Two bosons and an impurity in a one-dimensional trap

Two identical bosons A of mass 1 and an atom B of mass 4 move on a continuous line, each in a harmonic trap with ħ = ω = 1. Pairs repel by gδ(x − x′), with g(AA) = 0 and g(AB) = 5. E is the lowest level of even parity of the internal motion, without the centre of mass's ½.

Bounds are rounded outwards (lower ones down, upper ones up). Gaps come from the printed numbers.

In mass-scaled coordinates this is a plane oscillator, where a pair of reduced mass μ makes a δ line of strength γ = g√μ: 5√(4/5) = 4.4721 for AB. Each ordering fills a wedge of angle φ, with cos²φ = (1/2) × (4/5)/1² = 2/5 (50.768°) for AAB and cos²φ = (4/5) × (4/5)/4² = 1/25 (78.463°) for ABA. Free levels are 1, 3, 3, 5, 5, 5, 7, 7, …, and hard cores on all three pairs give 1 + 180°/78.463° in ABA, so 1 ≤ E ≤ 3.295.

In the free state with (0, 0) quanta along and across AA, √π V = 2 × 4.4721 ≈ 8.944, so first order estimates 1 + 8.944/√π = 6.046, beyond even the hard-core value.

Weinstein weakens each line by letting it act on only n Hermite modes. With G their free resolvent, each negative eigenvalue of 1/γ + G(ε) is a level lifted above ε. Take ε = 2.24 and the mode exp(−x²/2), which leaves 1.74 for the motion across. On one line G = Γ(−0.62)/2Γ(−0.12) = 0.2085. Between lines √π G = Σⱼ C(2j, j) 4⁻ʲ cos²ʲφ/(2j + 1 − ε):
AB and the other AB: −1/1.24 + (1/50)/0.76 + (3/5000)/2.76 + 2.00×10⁻⁵/4.76 + 7.00×10⁻⁷/6.76 + …, so the whole series gives G = −0.4400.
On the normalized sum of the AB modes, 1/γ + G = 0.2236 + 0.2085 − 0.4400 ≈ −0.0079. Of one free level under 2.24, none can stay, so E ≥ 2.24. At 2.29, 0.057 lifts zero of one, too few.

Rayleigh–Ritz with polynomials in each wedge's polar coordinates gives upper bounds. Gaps are relative to the shift from 1, about 1.49.
n | trial functions | lower | upper | gap | time
1 | 6 | 2.24 | 2.59 | 23% | 40 ms
2 | 15 | 2.456 | 2.488 | 2.1% | 50 ms
4 | 45 | 2.4804 | 2.4861 | 0.38% | 50 ms
8 | 91 | 2.4846 | 2.4861 | 0.10% | 60 ms
16 | 191 | 2.48561 | 2.48603 | 0.028% | 0.095 s
32 | 305 | 2.48589 | 2.48603 | 0.0094% | 0.17 s
So 2.48589 ≤ E ≤ 2.48603.

The same methods enclose the other low levels of this symmetry.
level | free | bounds (lower at n = 8) | all cores hard
second | 3 | [3.11682, 3.11695] | 1 + 180°/50.768° ≈ 4.546 in AAB
third | 3 | [4.3940, 4.3984] | 3 + 180°/78.463° ≈ 5.294 in ABA
fourth | 5 | [5.09863, 5.09893] | 3 + 180°/50.768° ≈ 6.546 in AAB
fifth | 5 | [5.999875, 5.999906] | 5 + 180°/78.463° ≈ 7.294 in ABA
sixth | 5 | [6.3193, 6.3282] | 1 + 540°/78.463° ≈ 7.882 in ABA

Scaling all couplings:
g(AB) | lower at n = 16 | upper
0.5 | 1.424554 | 1.424579
2.5 | 2.20267 | 2.20301
10 | 2.64082 | 2.64119
50 | 2.74963 | 2.74992